Anticommuting sets for a multi-spin Ising model in a transverse field on an open chain of five sites

Each site has a spin ½ with Pauli matrices X, Y, Z, and a string is a product of these. Enclose the lowest eigenvalue E₀ of
  (a) H = −Z₃Z₄Z₅ − Z₁Z₂Z₃ − Z₂Z₃Z₄ − 3X₁ − 3X₂ − 3X₃ − 3X₄ − 3X₅
  (b) H = −Z₃Z₄Z₅ − Z₁Z₂Z₃ − Z₂Z₃Z₄ − 4X₁ − 4X₂ − 4X₃ − 4X₄ − 4X₅
  (c) H = Z₃Z₄Z₅ + Z₁Z₂Z₃ + 3Z₂Z₃Z₄ − 2X₁ − X₂ − X₃ − X₄ − 2X₅

Bounds are rounded outwards (lower ones down, upper ones up). Percentages come from the rounded numbers as printed.

(a) Giving each term its own lowest eigenvalue, E₀ ≥ −18. These terms anticommute:
  Z₃Z₄Z₅ with X₃, X₄, X₅
  Z₁Z₂Z₃ with X₁, X₂, X₃
  Z₂Z₃Z₄ with X₂, X₃, X₄
A sum Σ aP of mutually anticommuting strings squares to Σ a², so it is at least −√(Σ a²). Splitting the terms into such groups,
  −3X₃ − Z₁Z₂Z₃ ≥ −√(9 + 1) = −√10
  −3X₄ − Z₂Z₃Z₄ ≥ −√(9 + 1) = −√10
  −3X₅ − Z₃Z₄Z₅ ≥ −√(9 + 1) = −√10
  −3X₁ − 3X₂ ≥ −6 (term by term)
and E₀ ≥ −6 − 3√10 ≥ −15.4869.

Putting a = ⟨P⟩ gives Σ⟨P⟩² ≤ 1 on any such set. These inequalities can be added with weights, even where the sets overlap. The weighted sets
  2 × {Z₁Z₂Z₃, X₁}
  1 × {Z₁Z₂Z₃, X₃}
  2 × {Z₂Z₃Z₄, X₂}
  1 × {Z₂Z₃Z₄, X₄}
  1 × {Z₃Z₄Z₅, X₃}
  1 × {Z₃Z₄Z₅, X₄}
  2 × {Z₃Z₄Z₅, X₅}
add up to 4⟨Z₃Z₄Z₅⟩² + 3⟨Z₁Z₂Z₃⟩² + 3⟨Z₂Z₃Z₄⟩² + 2⟨X₁⟩² + 2⟨X₂⟩² + 2⟨X₃⟩² + 2⟨X₄⟩² + 2⟨X₅⟩² ≤ 10. By Cauchy–Schwarz, with each squared coupling divided by its coefficient in that sum,
  ⟨H⟩² ≤ 10·(1/4 + 1/3 + 1/3 + 9/2 + 9/2 + 9/2 + 9/2 + 9/2) = 1405/6,
so E₀ ≥ −15.3026.

For an upper bound, take the state with X₁ = X₂ = X₃ = X₄ = X₅ = 1. Only products of the fixed strings have nonzero means, so ⟨Z₃Z₄Z₅⟩ = ⟨Z₁Z₂Z₃⟩ = ⟨Z₂Z₃Z₄⟩ = 0. This gives ⟨H⟩ = −3 − 3 − 3 − 3 − 3 = −15.

Hence −15.3026 ≤ E₀ ≤ −15, a gap of 2.0% of the trial energy's depth below the spectrum's mean (at 0). Numerically (uncertified) E₀ ≈ −15.1677, so the upper bound has 55% of the slack. In the numerical ground state the sets have Σ⟨P⟩² ≈ 1.00, 0.98, 0.99, 0.99, 0.98, 0.99, 1.00. Equality in the bound would need, among other things, ⟨Z₁Z₂Z₃⟩ ≈ 0.22, ⟨Z₂Z₃Z₄⟩ ≈ 0.22 and ⟨Z₃Z₄Z₅⟩ ≈ 0.16, where that state has 0.11, 0.11 and 0.11.

(b) Term by term, E₀ ≥ −23. Grouping the terms,
  −4X₃ − Z₁Z₂Z₃ ≥ −√(16 + 1) = −√17
  −4X₄ − Z₂Z₃Z₄ ≥ −√(16 + 1) = −√17
  −4X₅ − Z₃Z₄Z₅ ≥ −√(16 + 1) = −√17
  −4X₁ − 4X₂ ≥ −8 (term by term)
and E₀ ≥ −8 − 3√17 ≥ −20.3694.

The weighted sets
  2 × {Z₁Z₂Z₃, X₁}
  1 × {Z₁Z₂Z₃, X₃}
  2 × {Z₂Z₃Z₄, X₂}
  1 × {Z₂Z₃Z₄, X₄}
  1 × {Z₃Z₄Z₅, X₃}
  1 × {Z₃Z₄Z₅, X₄}
  2 × {Z₃Z₄Z₅, X₅}
add up to 4⟨Z₃Z₄Z₅⟩² + 3⟨Z₁Z₂Z₃⟩² + 3⟨Z₂Z₃Z₄⟩² + 2⟨X₁⟩² + 2⟨X₂⟩² + 2⟨X₃⟩² + 2⟨X₄⟩² + 2⟨X₅⟩² ≤ 10. By Cauchy–Schwarz,
  ⟨H⟩² ≤ 10·(1/4 + 1/3 + 1/3 + 16/2 + 16/2 + 16/2 + 16/2 + 16/2) = 2455/6,
so E₀ ≥ −20.2279.

For an upper bound, take the state with X₁ = X₂ = X₃ = X₄ = X₅ = 1. Then ⟨Z₃Z₄Z₅⟩ = ⟨Z₁Z₂Z₃⟩ = ⟨Z₂Z₃Z₄⟩ = 0. This gives ⟨H⟩ = −4 − 4 − 4 − 4 − 4 = −20.

Hence −20.2279 ≤ E₀ ≤ −20, a gap of 1.1% of the trial energy's depth below the spectrum's mean (at 0). Numerically E₀ ≈ −20.1254, so the upper bound has 55% of the slack. In the ground state the sets have Σ⟨P⟩² ≈ 1.00, 0.99, 0.99, 0.99, 0.99, 0.99, 1.00. Equality in the bound would need, among other things, ⟨Z₁Z₂Z₃⟩ ≈ 0.16, ⟨Z₂Z₃Z₄⟩ ≈ 0.16 and ⟨Z₃Z₄Z₅⟩ ≈ 0.12, where that state has 0.08, 0.08 and 0.08.

(c) Term by term, E₀ ≥ −12. Grouping the terms,
  −2X₁ + Z₁Z₂Z₃ ≥ −√(4 + 1) = −√5
  −X₄ + 3Z₂Z₃Z₄ ≥ −√(1 + 9) = −√10
  −2X₅ + Z₃Z₄Z₅ ≥ −√(4 + 1) = −√5
  −X₂ − X₃ ≥ −2 (term by term)
and E₀ ≥ −2 − 2√5 − √10 ≥ −9.6345.

The weighted sets
  3 × {Z₁Z₂Z₃, X₁}
  2 × {Z₂Z₃Z₄, X₂}
  2 × {Z₂Z₃Z₄, X₃}
  2 × {Z₂Z₃Z₄, X₄}
  3 × {Z₃Z₄Z₅, X₅}
add up to 3⟨Z₃Z₄Z₅⟩² + 3⟨Z₁Z₂Z₃⟩² + 6⟨Z₂Z₃Z₄⟩² + 3⟨X₁⟩² + 2⟨X₂⟩² + 2⟨X₃⟩² + 2⟨X₄⟩² + 3⟨X₅⟩² ≤ 12. By Cauchy–Schwarz,
  ⟨H⟩² ≤ 12·(1/3 + 1/3 + 9/6 + 4/3 + 1/2 + 1/2 + 1/2 + 4/3) = 76,
so E₀ ≥ −2√19 ≥ −8.7178.

For an upper bound, start from the state with X₁ = X₂ = X₃ = X₄ = X₅ = 1. With c = cos θ and s = sin θ, U = exp(iθG/2) has U†PU = cP + i·sPG if P anticommutes with G. Apply U in turn for
  G = Y₂Z₃Z₄, c₁ = 21/29, s₁ = −20/29
  G = Z₃Z₄Y₅, c₂ = 24/25, s₂ = −7/25
  G = Y₁Z₂Z₃, c₃ = 24/25, s₃ = −7/25
Only products of the fixed strings have nonzero means in the starting state, so ⟨Z₃Z₄Z₅⟩ = s₂ = −7/25, ⟨Z₁Z₂Z₃⟩ = s₃ = −7/25, ⟨Z₂Z₃Z₄⟩ = s₁ = −20/29, ⟨X₁⟩ = c₃ = 24/25, ⟨X₂⟩ = c₁c₃ = 504/725, ⟨X₃⟩ = c₁c₂c₃ = 12096/18125, ⟨X₄⟩ = c₁c₂ = 504/725, ⟨X₅⟩ = c₂ = 24/25. This gives ⟨H⟩ = −7/25 − 7/25 + 3·(−20/29) − 2·(24/25) − 504/725 − 12096/18125 − 504/725 − 2·(24/25) ≤ −8.5266.

Hence −8.7178 ≤ E₀ ≤ −8.5266, a gap of 2.2% of the trial energy's depth below the spectrum's mean (at 0). Numerically E₀ ≈ −8.5699, so the lower bound has 77% of the slack. In the ground state the sets have Σ⟨P⟩² ≈ 0.99, 0.97, 0.95, 0.97, 0.99. Equality in the bound would need, among other things, ⟨Z₃Z₄Z₅⟩ ≈ −0.46, ⟨Z₁Z₂Z₃⟩ ≈ −0.46 and ⟨X₃⟩ ≈ 0.69, where that state has −0.32, −0.32 and 0.64.